Necessary and sufficient conditions for the well r/(1 + r)¹⁰ to bind

In the continuum in three dimensions, H = −∇² − g v(r) (ħ = 1, mass ½), with v(r) = r/(1 + r)¹⁰. For angular momenta ℓ = 0, 1, 3, 4, 5, 7 and 15, bound the coupling at which the first bound state appears.

Bounds and their coefficients are rounded outwards (lower bounds down, sufficient couplings up). The table of lower bounds and the errors come from the printed numbers.

With t = ln r and λ = ℓ + ½, a sector binds exactly when some w(t), which stands for √r times the radial function, has ∫(w′² + λ²w²) dt < g∫q w² dt, where q = r²v. Hölder's inequality and the sharp Sobolev inequality on the line then require g^p I(p) ≥ C(2λ)^(2p−1), with I(p) = ∫q^p dt and C = p^p Γ(p)²/((p − 1)^(p−1) Γ(2p)) (Glaser–Martin–Grosse–Thirring). p = 1 is Bargmann's condition. Below, y = 1 + r.

I(1) = ∫₁^∞ [1/y⁸ − 2/y⁹ + 1/y¹⁰] dy = 1/7 − 1/4 + 1/9 = 1/252 ≈ 0.00396825, so g ≥ 504λ
I(5/4) = ∫ r^(11/4)/(1 + r)^(25/2) dr ≈ 0.000765960, so g ≥ 801.67λ^(6/5)
I(3/2) = ∫ r^(7/2)/(1 + r)¹⁵ dr = 1615π/33554432 ≈ 0.000151207, so g ≥ 899.77λ^(4/3)
I(2) = ∫₁^∞ [1/y¹⁵ − 5/y¹⁶ + 10/y¹⁷ − 10/y¹⁸ + 5/y¹⁹ − 1/y²⁰] dy = 1/14 − 1/3 + 5/8 − 10/17 + 5/18 − 1/19 = 1/162792 ≈ 6.14281×10⁻⁶, so g ≥ 931.78λ^(3/2)
I(3) = ∫₁^∞ [1/y²² − 8/y²³ + 28/y²⁴ − 56/y²⁵ + 70/y²⁶ − 56/y²⁷ + 28/y²⁸ − 8/y²⁹ + 1/y³⁰] dy = 1/21 − 4/11 + 28/23 − 7/3 + 14/5 − 28/13 + 28/27 − 2/7 + 1/29 = 1/90135045 ≈ 1.10945×10⁻⁸, so g ≥ 865.78λ^(5/3)
I(4) = ∫₁^∞ [1/y²⁹ − 11/y³⁰ + 55/y³¹ − 165/y³² + 330/y³³ − 462/y³⁴ + 462/y³⁵ − 330/y³⁶ + 165/y³⁷ − 55/y³⁸ + 11/y³⁹ − 1/y⁴⁰] dy = 1/28 − 11/29 + 11/6 − 165/31 + 165/16 − 14 + 231/17 − 66/7 + 55/12 − 55/37 + 11/38 − 1/39 = 1/46929569232 ≈ 2.13085×10⁻¹¹, so g ≥ 798.64λ^(7/4)
I(6) ≈ 8.57973×10⁻¹⁷, so g ≥ 710.42λ^(11/6)
p → ∞ is Hardy's bound. q peaks at r ≈ 0.429, where dq/dr = −r²(7r − 3)/(1 + r)¹¹ vanishes, and q ≤ 0.0022236 gives g ≥ 449.72λ².

The resulting lower bounds on g are:
ℓ | p = 1 | 5/4 | 3/2 | 2 | 3 | 4 | 6 | ∞
0 | 252 | 348.9 | 357.0 | 329 | 272 | 237 | 199 | 112
1 | 756 | 1304 | 1544 | 1711 | 1701 | 1623 | 1493 | 1011
3 | 1764 | 3604 | 4781 | 6101 | 6985 | 7152.7 | 7062 | 5509
4 | 2268 | 4873 | 6684 | 8894 | 10619 | 11103 | 11196 | 9106
5 | 2772 | 6200 | 8735 | 12018 | 14836 | 15775 | 16175 | 13604
7 | 3780 | 8996 | 13209 | 19138 | 24879 | 27146 | 28562 | 25296
15 | 7812 | 21497 | 34772 | 56860 | 83424 | 96701 | 108091 | 108045

Martin's s-wave condition is g² ∫v dr ∫r²v dr ≥ 1. Here ∫v dr = 1/8 − 1/9 = 1/72 ≈ 0.0138889 and ∫r²v dr = 1/6 − 3/7 + 3/8 − 1/9 = 1/504 ≈ 0.00198413, so g ≥ 190.

Any trial w gives a sufficient coupling, the left side's integral over the right's. Calogero's has a kink at r = R, and the Sobolev optimizers are smooth.
ℓ = 0: √min(r/R, R/r) with R = 0.41 gives 1/0.0024200, or 414. √sech(ln(r/0.4)) gives (3π/8)/0.00328307, or 358.85.
ℓ = 1: min(r/R, R/r)^(3/2) with R = 0.42 gives 3/0.0012628, or 2376. sech(3 ln(r/0.41)/2) gives 4/0.00229113, or 1746.
ℓ = 3: min(r/R, R/r)^(7/2) with R = 0.43 gives 7/0.00061106, or 11456. sech³(7 ln(r/0.42)/6) gives (64/5)/0.00178668, or 7164.2.
ℓ = 4: min(r/R, R/r)^(9/2) with R = 0.43 gives 9/0.00048222, or 18664. sech⁵(9 ln(r/0.42)/10) gives (1536/77)/0.00177455, or 11242.
ℓ = 5: min(r/R, R/r)^(11/2) with R = 0.43 gives 11/0.00039761, or 27666. sech⁵(11 ln(r/0.42)/10) gives (512/21)/0.00150667, or 16182.1.
ℓ = 7: min(r/R, R/r)^(15/2) with R = 0.43 gives 15/0.00029378, or 51059. sech⁸(15 ln(r/0.42)/16) gives (98304/2431)/0.00140333, or 28816.
ℓ = 15: min(r/R, R/r)^(31/2) with R = 0.43 gives 31/0.0001431424, or 216568. sech⁸(31 ln(r/0.43)/16) gives (1015808/12155)/0.000717272, or 116513.

A validated node count gives the true thresholds, and relative errors are measured from the middle of its interval. The table has them for the better upper bound and for the best finite p above. Its last columns share out the latter's loss, unless that is negligible, between the two inequalities, in the true state (uncertified).
ℓ | between | upper bound's error | p | its error | Hölder's share | Sobolev's
0 | 358.395 and 358.396 | 0.13% | 3/2 | 0.39% | 78% | 22%
1 | 1732.1 and 1732.2 | 0.80% | 2 | 1.2% | 58% | 42%
3 | 7159.53 and 7159.54 | 0.065% | 4 | 0.095% | 60% | 40%
4 | 11219.9 and 11220.0 | 0.20% | 6 | 0.21% | 55% | 45%
5 | 16179.26 and 16179.27 | 0.018% | 6 | 0.026% | 64% | 36%
7 | 28795.3 and 28795.4 | 0.072% | 6 | 0.81% | 53% | 47%
15 | 115234.1 and 115234.2 | 1.1% | 6 | 6.2% | 52% | 48%